Quantum Max Cut on a pair of 5-rings joined by one bond, with weights

On 10 qubits, hᵢⱼ = (1 − SWAPᵢⱼ)/2 projects on a singlet. Bound the top eigenvalue λ of Σ w hᵢⱼ over the 11 edges:
w = 3 on 1–2, 4–5, 6–10, 7–8
w = 2 on 1–5, 1–6, 2–3, 3–4, 6–7, 8–9, 9–10

Bounds are rounded outwards (lower ones down, upper ones up). Percentages come from the printed bounds, and the share of λ that the matching achieves is rounded down.

Any state's score bounds λ from below. A maximum cut, {1,3,5,7,9,10} | {2,4,6,8}, misses 1–5, 9–10, and scores 22/2 as a product state. Singlets on the matching 1–2, 4–5, 6–10, 7–8 leave 1/4 on the other edges, and score 12 + 14/4 = 15.5.

From above, a star of d edges has Σh ≤ (d+1)/2, so the positive parts of 2⟨h⟩ − 1 form a fractional matching. Its dual, yᵢ + yⱼ ≥ w with y = 2 on {2,4,8,10} and 1 on {1,5,6,7} (0 elsewhere), gives λ ≤ (26 + 12)/2 = 19.

Squares of Hermitian operators are nonnegative, and expand by h² = h and {hᵢⱼ, hᵢₖ} = (hᵢⱼ + hᵢₖ − hⱼₖ)/2. Images are under (1 6)(2 10)(3 9)(4 8)(5 7).
  (2 − (h₁,₂ + h₁,₅ + h₁,₆))² = 4 − 2(h₁,₂ + h₁,₅ + h₁,₆) − 0.5(h₂,₅ + h₂,₆ + h₅,₆), weight 3, 2 images
  (3 − 2(h₁,₂ + h₂,₃))² = 9 − 6(h₁,₂ + h₂,₃) − 2h₁,₃, weight 2, 2 images
  (3 − 2(h₃,₄ + h₄,₅))² = 9 − 6(h₃,₄ + h₄,₅) − 2h₃,₅, weight 2, 2 images
  (3 − 2(h₁,₅ + h₄,₅))² = 9 − 6(h₁,₅ + h₄,₅) − 2h₁,₄, weight 1, 2 images
The weighted sum is ≥ 0, with constant 2×3×4 + 2×2×9 + 2×2×9 + 2×9 = 114. Dropping non-edges, each coefficient of −h should reach 6w:
  1–2, 6–10: 3×2 + 2×6 = 18
  1–5, 6–7: 3×2 + 6 = 12
  1–6: 2×3×2 = 12
  2–3, 9–10: 2×6 = 12
  3–4, 8–9: 2×6 = 12
  4–5, 7–8: 2×6 + 6 = 18
So λ ≤ 114/6 = 19.

Diagonalization certifies 17.06591 ≤ λ ≤ 17.06592. Measured from the lower end, the stars are 11% off and these squares 11%. At level k of a hierarchy, a semidefinite program finds the best sum of squares of degree-k polynomials in Paulis or swaps:
  Pauli level 1 (25 moments): λ ≤ 22.7076, 33% off
  swap level 1 (355 moments): λ ≤ 17.2865, 1.3% off
  Pauli level 2 (355 moments, 0.2 s): λ ≤ 17.0923, 0.15% off
  swap level 1 plus products of two edges (784 moments, 0.5 s): λ ≤ 17.06592, <0.001% off

Uncertified ⟨h⟩ at swap level 1 (in brackets, the top eigenstate), for one edge of each symmetry class: 0.70 (0.72) on 1–2, 0.40 (0.30) on 1–5, 0.69 (0.65) on 1–6, 0.71 (0.74) on 2–3, 0.43 (0.37) on 3–4, 0.92 (0.97) on 4–5. The relaxation puts 4.046 on the 10 pairs within {1…5}, where a total spin ≥ 1/2 allows (5 − 1)(5 + 3)/8 = 4. That constraint with its symmetry images gives 17.2210, closing 30% of the gap. Summed before rounding, the relaxation puts 3.164 on 1–2, 1–5, 2–3, 3–4, 4–5 (unweighted), whose top eigenvalue is ≈ 3.118. That constraint with its symmetry images gives 17.2305, closing 25% of the gap.

Total spin 5 scores 0. For each lower total spin S, the top eigenvalue, and its bound from swap level 1 with ⟨hS²⟩ = S(S+1)⟨h⟩ imposed:
  S = 4, irrep [9,1], dimension 10 − 1 = 9: 5.651; bound 5.661
  S = 3, irrep [8,2], dimension 45 − 10 = 35: 9.880; bound 10.542
  S = 2, irrep [7,3], dimension 120 − 45 = 75: 13.556; bound 14.505
  S = 1, irrep [6,4], dimension 210 − 120 = 90: 16.732; bound 17.026
  S = 0, irrep [5,5], dimension 252 − 210 = 42: 17.066; bound 17.257
Only S = 0 has a bound reaching λ.

By the printed squares alone, the matching achieves 15.5/19 ≥ 81.5% of λ.